The anatomy of a DQG certificate for thioformamide (H₂NCHS) with C–N at 2.7 Å, (8e, 8o)

The model geometry is planar Cs, with these bond lengths in Å: C–N 1.34; C–S 1.64; N–H1 1.01; N–H2 1.01; C–H3 1.10. Angles: S–C–N 126°, H1–N–C 122°, H2–N–C 119°, H3–C–N 112°. Dihedral: H1–N–C–S 180°. From there C–N is set to 2.7 Å, the pieces moving rigidly. H is the Coulomb Hamiltonian of 8 electrons in the 8 natural orbitals of a ¹A′ CASSCF/cc-pVDZ solution, with 12 inner orbitals (10 a′, 2 a″) kept full. This finite model is defined by its integrals in double precision, and its lower bounds say nothing about the continuum.

Orbitals (Cs labels; main atomic weights):
1 (a′): σ(N–H1); N 2p 43%, H1 1s 36%
2 (a′): σ(C–S); S 3p 51%, C 2p 28%
3 (a″): π(C–S); S 3p 60%, C 2p 39%
4 (a′): σ(C–N); N 2p 44%, C 2p 33%
5 (a′): σ*(C–N); N 2p 37%, C 2p 35%
6 (a″): π*(C–S); C 2p 59%, S 3p 40%
7 (a′): σ*(C–S); S 3p 41%, C 2p 29%
8 (a′): σ*(N–H1); H1 1s 58%, N 2p 28%

The determinant Φ with occupations |22220000⟩ lies at −491.2989 hartree. E is H's lowest singlet eigenvalue, in millihartree (mEh) from there, and −E will be called the correlation energy. Which spin and symmetry blocks of the D, Q and G conditions carry the lower bound, and which squares hold its slack?

Energy bounds are rounded outwards (lower ones down, upper ones up). The gaps and percentages that follow come from the printed numbers, except the channels' shares in Φ and Ψ, which are rounded to add up to 100%.

⟨H⟩ is linear in the one- and two-electron density matrices (the moments), so its minimum under conditions that every state obeys is a lower bound, here certified in interval arithmetic. The minimizing moments are called the optimum. With annihilators a, occupations n = a†a and their total N, ⟨B†B⟩ ≥ 0 for any linear combination B of monomials aa (D), a†a† (Q) or a†a (G). For aaa (T1) or a†aa (T2), the three-electron terms cancel in ⟨B†B + BB†⟩ ≥ 0. T2′ is ⟨B†B + CC†⟩ ≥ 0, where C is of type a†aa and B adds single annihilators to it. The moments are spin-invariant, and obey the sum rules ⟨X(N − 8)⟩ = ⟨XS_z⟩ = 0 for X = 1 or a†a. So the 8 electrons form 10 singlet and 18 triplet pairs, as do the 8 holes. The singlet operators are P(p,q) = (a_p↑a_q↓ + a_q↑a_p↓)/√2, P(p,p) = a_p↑a_p↓ and C(p,q) = (a†_p↑a_q↑ + a†_p↓a_q↓)/√2, and the triplets are represented by R(p,q) = a_p↑a_q↑ and M(p,q) = a†_p↑a_q↓. Each condition thus splits into a singlet and a triplet channel, which are matrices with a row for each operator.

Full CI (924 ¹A′ functions) gives a state Ψ with the leading weights |22220000⟩ 0.730, |22202000⟩ 0.191, |22020200⟩ 0.029, |21120110⟩ 0.0096, |22111100⟩ 0.0090, |22002200⟩ 0.0076 and occupations 1.983, 1.971, 1.898, 1.577, 0.425, 0.103, 0.026, 0.017. Ψ proves E ≤ −185.477 and is numerically exact, so a lower bound's gap to that is its own slack. DQG gives E ≥ −194.39 in 0.2 s, a gap of 8.913 mEh, or 4.8% of the correlation energy.

The multipliers found write H − L = Σ w B†B, with L the bound and w ≥ 0 in mEh, up to the sum rules and the spin average. So in Φ the squares add up to −L = 194.39 mEh. These are the largest, with the leading terms of each normalized B (all such details are uncertified).
block | terms of B that annihilate Φ | its other terms | w | ⟨B†B⟩ in Φ | product
G singlet A′ | 0.82 C(2,7) − 0.39 C(3,6) + 0.14 C(2,5) + … | −0.19 C(6,3) + 0.11 C(7,2) + 0.10 C(4,4) + 0.09 C(5,4) − 0.07 C(3,3) + … | 914 | 0.056 | 51.2
G singlet A′ | 0.51 C(8,8) − 0.31 C(4,5) − 0.31 C(7,7) + … | 0.50 C(1,1) − 0.30 C(2,2) − 0.24 C(3,3) − 0.17 C(5,4) + … | 1708 | 0.028 | 47.8
G singlet A′ | 0.94 C(1,8) + 0.14 C(8,8) + … | 0.14 C(1,1) + 0.09 C(8,1) − 0.08 C(4,4) + 0.05 C(5,4) − 0.03 C(2,2) + … | 1139 | 0.011 | 12.5
G singlet A′ | 0.72 C(3,6) + 0.45 C(2,7) − 0.36 C(4,5) + … | −0.19 C(5,4) + 0.13 C(3,3) + 0.11 C(6,3) − 0.09 C(1,1) − 0.05 C(7,2) + … | 231 | 0.052 | 12.0
That is 64% of the sum.

In Ψ they add up to the gap, and the bound would be exact if every B annihilated Ψ. These are the largest there.
block | terms of B that annihilate Φ | its other terms | w | ⟨B†B⟩ in Ψ | product
G singlet A′ | 0.82 C(2,7) − 0.39 C(3,6) + 0.14 C(2,5) + … | −0.19 C(6,3) + 0.11 C(7,2) + 0.10 C(4,4) + 0.09 C(5,4) − 0.07 C(3,3) + … | 914 | 0.0011 | 1.01
G singlet A″ | 0.61 C(6,7) − 0.51 C(2,3) + 0.30 C(5,6) + … | −0.04 C(5,3) + 0.02 C(6,4) + 0.02 C(6,2) | 153 | 0.0038 | 0.581
G singlet A′ | 0.72 C(3,6) + 0.45 C(2,7) − 0.36 C(4,5) + … | −0.19 C(5,4) + 0.13 C(3,3) + 0.11 C(6,3) − 0.09 C(1,1) − 0.05 C(7,2) + … | 231 | 0.0022 | 0.508
G singlet A′ | 0.51 C(8,8) − 0.31 C(4,5) − 0.31 C(7,7) + … | 0.50 C(1,1) − 0.30 C(2,2) − 0.24 C(3,3) − 0.17 C(5,4) + … | 1708 | 0.00030 | 0.512
That is 29% of the sum.

Each channel's share of those two sums, over all its squares before rounding, and the bound without it:
channel | rows | in Φ | in Ψ | E ≥ without it | factor on the gap
D singlet | 36 | 8% | 10% | −200.72 | ×1.71
D triplet | 28 | < 1% | 6% | −195.23 | ×1.09
Q singlet | 36 | 10% | 5% | −201.00 | ×1.74
Q triplet | 28 | < 1% | 4% | −194.76 | ×1.04
G singlet | 64 | 71% | 54% | −1151 | ×108
G triplet | 64 | 11% | 21% | −201.85 | ×1.84

Without the G singlet, the optimum violates G, for example on orbitals 3 [π(C–S)], 5 [σ*(C–N)] and 6 [π*(C–S)]. Take B₁ = a†₆↑a₅↑ and B₂ = a†₃↑a₅↑.
rounded mean of | Ψ | optimum
B₁†B₁ = n₅↑(1−n₆↑) = n₅↑ − n₅↑n₆↑ | 0.202 | 0.186
B₂†B₂ = (1−n₃↑)n₅↑ = n₅↑ − n₃↑n₅↑ | 0.013 | 0.047
B₁†B₂ = −n₅↑a†₃↑a₆↑ | −0.001 | −0.245
In the last column the cross term's size exceeds the Cauchy–Schwarz limit √(0.186×0.047) = 0.093. For B = B₁ + B₂, ⟨B†B⟩ = 0.186 + 0.047 − 2×0.245 = −0.257, against 0.213 in Ψ.

Without the G triplet, the optimum violates G, for example on orbitals 4 [σ(C–N)] and 6 [π*(C–S)]. Take B₁ = a†₆↑a₆↓ and B₂ = a†₄↑a₄↓.
rounded mean of | Ψ | optimum
B₁†B₁ = (1−n₆↑)n₆↓ = n₆↓ − n₆↑n₆↓ | 0.012 | 0.001
B₂†B₂ = (1−n₄↑)n₄↓ = n₄↓ − n₄↑n₄↓ | 0.006 | 0.001
B₁†B₂ = a†₆↓a₆↑a†₄↑a₄↓ = a†₄↑a†₆↓a₆↑a₄↓ | −0.002 | 0.008
In the last column the cross term's size exceeds the Cauchy–Schwarz limit √(0.001×0.001) = 0.001. For B = B₁ − B₂, ⟨B†B⟩ = 0.001 + 0.001 − 2×0.008 = −0.014, against 0.022 in Ψ.

Without the Q singlet, the optimum violates Q, for example on orbitals 1 [σ(N–H1)], 4 [σ(C–N)] and 5 [σ*(C–N)]. Take B₁ = a†₅↑a†₅↓, B₂ = a†₄↑a†₄↓ and B₃ = a†₁↑a†₁↓.
rounded mean of | Ψ | optimum
B₁†B₁ = (1−n₅↑)(1−n₅↓) = 1 − n₅↑ − n₅↓ + n₅↑n₅↓ | 0.781 | 0.779
B₂†B₂ = (1−n₄↑)(1−n₄↓) = 1 − n₄↑ − n₄↓ + n₄↑n₄↓ | 0.205 | 0.196
B₃†B₃ = (1−n₁↑)(1−n₁↓) = 1 − n₁↑ − n₁↓ + n₁↑n₁↓ | 0.008 | 0.010
B₁†B₂ = a₅↓a₅↑a†₄↑a†₄↓ = a†₄↑a†₄↓a₅↓a₅↑ | −0.399 | −0.400
B₁†B₃ = a₅↓a₅↑a†₁↑a†₁↓ = a†₁↑a†₁↓a₅↓a₅↑ | −0.007 | −0.057
B₂†B₃ = a₄↓a₄↑a†₁↑a†₁↓ = a†₁↑a†₁↓a₄↓a₄↑ | 0.004 | −0.017
For B = B₁ + 2B₂ + 2B₃, the last column gives ⟨B†B⟩ = 0.779 + 4×0.196 + 4×0.010 − 4×0.400 − 4×0.057 − 8×0.017 = −0.361, against 0.041 in Ψ.

Without the D singlet, the optimum violates D, for example on orbitals 4 [σ(C–N)], 5 [σ*(C–N)] and 8 [σ*(N–H1)]. Take B₁ = a₈↓a₈↑ and B₂ = a₅↓a₄↑.
rounded mean of | Ψ | optimum
B₁†B₁ = n₈↑n₈↓ | 0.008 | 0.009
B₂†B₂ = n₄↑n₅↓ | 0.004 | 0.004
B₁†B₂ = a†₈↑a†₈↓a₅↓a₄↑ | 0.000 | 0.023
In the last column the cross term's size exceeds the Cauchy–Schwarz limit √(0.009×0.004) = 0.006. For B = B₁ − B₂, ⟨B†B⟩ = 0.009 + 0.004 − 2×0.023 = −0.033, against 0.012 in Ψ.

Without the D triplet, the optimum violates D, for example on orbitals 2 [σ(C–S)] and 7 [σ*(C–S)]. For B = a₇↑a₂↑, B†B = n₂↑n₇↑ has the mean 0.0015 in Ψ, but −0.0009 in that optimum.

Dropping a single symmetry block of G gives these lower bounds, and factors on the gap.
symmetry | rows | singlet | triplet
A′ | 40 | −1133 (×106) | −201.80 (×1.83)
A″ | 24 | −199.01 (×1.52) | −194.52 (×1.01)

Adding three-index channels to DQG, one at a time:
added | rows | E ≥ | gap closed | seconds
T1 doublet | 168 | −188.72 | 64% | 0.5
T1 quartet | 56 | −193.39 | 11% | 0.3
T2′ doublet | 520 | −186.074 | 93% | 3.0
T2′ quartet | 224 | −188.97 | 61% | 0.6
all four | 968 | −186.064 | 93% | 4.1